The best order of 8 unequal ions in a linear harmonic trap

8 classical particles move on the x axis: 5 of kind A (charge q = 1, trap energy 0.5x²) and 3 of kind B (charge q = 6, trap energy 3x²). A pair at distance r adds qq′/r. Find the order in the ground state, and enclose its energy E₀.

Bounds, including the cost of other orders, are rounded outwards (lower ones down, upper ones up), and the closest rival's energy down and its slack up. Percentages come from the printed bounds.

Clusters first. Write each trap energy as kx²/2. The k total 23, so Lagrange's identity bounds the trap energy below by Σ_pairs kk′r²/46, and each pair can be minimized alone.
pair | number | energy | best r | minimum
AA | 10 | (1/46)r² + 1/r | 2.844 | 0.52745
AB | 15 | (3/23)r² + 6/r | 2.844 | 3.16470
BB | 3 | (18/23)r² + 36/r | 2.844 | 18.98823
So E₀ ≥ 109.70. The sum of a triple's three such pair energies has the minimum (certified as below) AAA 1.7655 (×10), ABA 7.1586 (×30), ABB 26.7126 (×15), BBB 63.5567 (×1). Each pair lies in 6 triples, and dividing the total by 6 gives E₀ ≥ 116.10. The 70 clusters of 4, divided by 15, give 122.06. The 56 clusters of 5, divided by 20, give 127.25.

In a fixed order each pair energy is convex in x′ − x, so it lies above its tangent at trial positions, a constant force qq′/r². The particles then decouple. With G the net force on one from the others, minimizing kx²/2 − Gx gives E ≥ E_trial − Σ (kx − G)²/(2k) for that whole order. Take AAABBBAA at −4, −3.28, −2.65, −1.51, 0.15, 1.85, 3.11, 3.88. For each later particle, a row gives the distance, the pair energy and the force on that particle.
A₁ | 0.72, 1.3889, 1.929 | 1.35, 0.7407, 0.549 | 2.49, 2.4096, 0.968 | 4.15, 1.4458, 0.348 | 5.85, 1.0256, 0.175 | 7.11, 0.1406, 0.02 | 7.88, 0.1269, 0.016
A₂ | 0.63, 1.5873, 2.52 | 1.77, 3.3898, 1.915 | 3.43, 1.7493, 0.51 | 5.13, 1.1696, 0.228 | 6.39, 0.1565, 0.024 | 7.16, 0.1397, 0.02
A₃ | 1.14, 5.2632, 4.617 | 2.8, 2.1429, 0.765 | 4.5, 1.3333, 0.296 | 5.76, 0.1736, 0.03 | 6.53, 0.1531, 0.023
B₄ | 1.66, 21.6867, 13.064 | 3.36, 10.7143, 3.189 | 4.62, 1.2987, 0.281 | 5.39, 1.1132, 0.207
B₅ | 1.7, 21.1765, 12.457 | 2.96, 2.027, 0.685 | 3.73, 1.6086, 0.431
B₆ | 1.26, 4.7619, 3.779 | 2.03, 2.9557, 1.456
A₇ | 0.77, 1.2987, 1.687
particle | G | kx | slack
A₁ | −4.005 | −4 | 1.25×10⁻⁵
A₂ | −3.288 | −3.28 | 3.20×10⁻⁵
A₃ | −2.662 | −2.65 | 7.20×10⁻⁵
B₄ | −9.241 | −9.06 | 0.00273
B₅ | 1.114 | 0.9 | 0.00382
B₆ | 11.11 | 11.1 | 8.33×10⁻⁶
A₇ | 3.132 | 3.11 | 0.000242
A₈ | 3.84 | 3.88 | 0.000800
The rows' pair energies sum to 7.2781 + 8.1922 + 9.0661 + 34.8129 + 24.8121 + 7.7176 + 1.2987, and the trap adds 46.4290. The minimum for AAABBBAA is therefore in [139.5989, 139.6068].

trial for AAABBBAA | lower | upper | gap/E₀
equal spacing 1.1 from −4.15, matched to the equilibrium | 32 | 155 | 88%
equilibrium rounded to 0.1 | 139.00 | 139.67 | 0.48%
equilibrium rounded to 0.01 | 139.5989 | 139.6068 | 0.0057%
equilibrium rounded to 0.001 | 139.60553 | 139.60569 | 0.00011%
Measured from the final upper bound, the cluster bounds leave 21%, 17%, 13% and 8.9%.

The closest rival, AABABBAA, taken at −3.9, −3.14, −1.9, −0.85, 0.18, 1.87, 3.12, 3.89, has the unbalanced forces −0.016, −0.051, 0.089, 0.016, 0.067, −0.163, 0.075, −0.037, so it can't go below its energy less its slack, 140.079 − 0.009 = 140.07. Certifying all 28 orders (up to reflection) at their equilibria, in interval arithmetic, took 0.09 s. The table has the lowest 14 and the highest two.
rank | order | spacings | E, at least
1 | AAABBBAA | 0.72, 0.63, 1.14, 1.67, 1.70, 1.26, 0.76 | 139.60567
2 | AABABBAA | 0.76, 1.25, 1.05, 1.03, 1.68, 1.26, 0.76 | 140.078
3 | AAAABBBA | 0.70, 0.59, 0.56, 1.06, 1.65, 1.74, 1.48 | 140.431
4 | AAABBABA | 0.72, 0.63, 1.14, 1.66, 1.04, 1.08, 1.46 | 140.460
5 | AAABABBA | 0.72, 0.63, 1.13, 1.03, 1.02, 1.72, 1.47 | 140.603
6 | AABABABA | 0.76, 1.24, 1.04, 1.02, 1.03, 1.07, 1.46 | 140.95
7 | AABBAABA | 0.76, 1.25, 1.67, 0.97, 0.51, 1.01, 1.45 | 141.29
8 | AABAABBA | 0.76, 1.24, 0.99, 0.50, 0.96, 1.71, 1.47 | 141.43
9 | AAAABBAB | 0.70, 0.59, 0.56, 1.06, 1.64, 1.06, 1.11 | 141.81
10 | AAABABAB | 0.72, 0.63, 1.13, 1.02, 1.01, 1.05, 1.11 | 142.00
11 | AAAABABB | 0.70, 0.59, 0.56, 1.05, 1.01, 1.02, 1.77 | 142.09
12 | AAAAABBB | 0.69, 0.57, 0.53, 0.52, 1.01, 1.64, 1.79 | 142.17
13 | ABAABABA | 1.45, 1.01, 0.51, 0.96, 1.03, 1.07, 1.46 | 142.18
14 | AAABBAAB | 0.72, 0.63, 1.14, 1.65, 0.99, 0.52, 1.05 | 142.19
27 | BAAAABAB | 0.99, 0.47, 0.45, 0.45, 0.91, 1.04, 1.10 | 146.29
28 | BAAAAABB | 0.98, 0.46, 0.43, 0.43, 0.44, 0.91, 1.74 | 147.25
The first equilibrium's energy is at most 139.60568. So 139.60567 ≤ E₀ ≤ 139.60568, and the ground state is AAABBBAA. Any inequivalent order costs at least 0.47 more, about 0.34% of E₀.